Six quantum particles joined as a network of 10 bonds: bounds from springs

Six distinguishable particles of mass 1, except that number 1 has mass 4, move in the three-dimensional continuum at zero total momentum. They are bonded along 12, 14, 15, 16, 23, 24, 25, 34, 35, 45, and H = Σpᵢ²/2mᵢ + Σ_bonds v(r), with ħ = 1. Bound the ground-state energy E for v = −1/r and v = r^(3/2).

Bounds are rounded outwards (lower ones down, upper ones up), and the constants in their formulas in the safe direction. Percentages come from the printed numbers.

If the kinetic energy is at least Σap², with each p conjugate to its bond, then E is at least the sum of the lowest levels e(a) of ap² + v. The naive split divides each particle's 1/2m equally among its bonds. Any springs kr²/2 on the bonds give a split that wastes nothing: if their ground state has ⟨r²⟩ = (3/2)D on a bond, then a = kD²/2 and p = Σₗ⟨rₗ·r⟩pₗ/⟨r²⟩ (optimized Hall–Post). In the tables D, a and e are rounded down in turn, and sums count each bond of a row. For k = 1 the normal modes' z = ω² solve (z − 5)²(4z³ − 28z² + 52z − 27) = 0, and are 0.8968, 1.715, 4.388, 5, 5, so Σω = ΣD ≈ 8.82.
bonds | naive a | D | a
12, 14, 15 | 1/32 + 1/8 = 5/32 | 0.722472 | 0.260982
16 | 1/32 + 1/2 = 17/32 | 1.102517 | 0.607771
23, 34, 35 | 1/8 + 1/6 = 7/24 | 0.956783 | 0.457716
24, 25, 45 | 1/8 + 1/8 = 1/4 | 0.894427 | 0.399999

For v = −1/r, scaling gives e(a) = −0.25/a. The best springs obey k ∝ 1/D^(3/2), solved by iteration (0.05 s) and rounded.
bond | naive e | e at k = 1 | tuned k | D | a | e
12 (×3) | −1.6000 | −0.9580 | 1 | 0.7963 | 0.3170 | −0.7887
16 | −0.4706 | −0.4114 | 0.15 | 2.8068 | 0.5908 | −0.4232
23 (×3) | −0.8572 | −0.5462 | 0.47 | 1.3200 | 0.4094 | −0.6107
24 (×3) | −1.0000 | −0.6251 | 0.62 | 1.0959 | 0.3723 | −0.6716
Summing over bonds gives E ≥ −10.8422 (naive), −6.7993 (k = 1) and −6.6362 (tuned k). Parabolas α + 0.343 kr²/2 that touch v lie above it, so envelope theory gives Σα + (3/2)Σω ≤ −8.8430 + 10.0650 × √0.343, and E ≤ −2.9483. A Gaussian with variances sD has ⟨H⟩ ≤ 2.5163/s − 7.5283/√s, so E ≤ −5.6308 at s = 0.447. Write it as exp(−ρ²/4s). Any function of this hyperradius ρ sees at most −0.67102∇² − 27.670/ρ in 15 dimensions, the operator that reproduces those terms, so E ≤ −5.8213. A sum of 50 Gaussians reaches −6.1358 (11 s).
Thus −6.6362 ≤ E ≤ −6.1358. Relative to the best upper bound, the three splits fall short by 77%, 11% and 8.2%, and the envelope misses by 52%. Tuning the springs closes 25% of the gap left at k = 1.

For v = r^(3/2), scaling gives e(a) ≥ 2.70809 a^(3/7). The best springs obey k ∝ 1/D^(1/4), solved by iteration (0.05 s) and rounded.
bond | naive e | e at k = 1 | tuned k | D | a | e
12 (×3) | 1.222 | 1.52278 | 1 | 0.730850 | 0.267070 | 1.53791
16 | 2.065 | 2.18766 | 0.89 | 1.167746 | 0.606815 | 2.18618
23 (×3) | 1.597 | 1.93733 | 0.93 | 0.988494 | 0.454360 | 1.93123
24 (×3) | 1.494 | 1.82859 | 0.94 | 0.917662 | 0.395788 | 1.82031
Summing over bonds gives E ≥ 15.004 (naive), 18.05376 (k = 1) and 18.05453 (tuned k). Parabolas α + 1.55 kr²/2 that touch v lie above it, so envelope theory gives Σα + (3/2)Σω ≤ 2.665 + 12.867 × √1.55, and E ≤ 18.685. A Gaussian with variances sD has ⟨H⟩ ≤ 3.21659/s + 19.9562 s^(3/4), so E ≤ 18.0693 at s = 0.415. Functions of its hyperradius see at most −0.857758∇² + 2.65079 ρ^(3/2) in 15 dimensions, so E ≤ 18.0654. A sum of 50 Gaussians reaches 18.0604 (16 s).
Thus 18.05453 ≤ E ≤ 18.0604. Relative to the best upper bound, the three splits fall short by 17%, 0.037% and 0.033%, and the envelope misses by 3.5%. Tuning the springs closes 12% of the gap left at k = 1.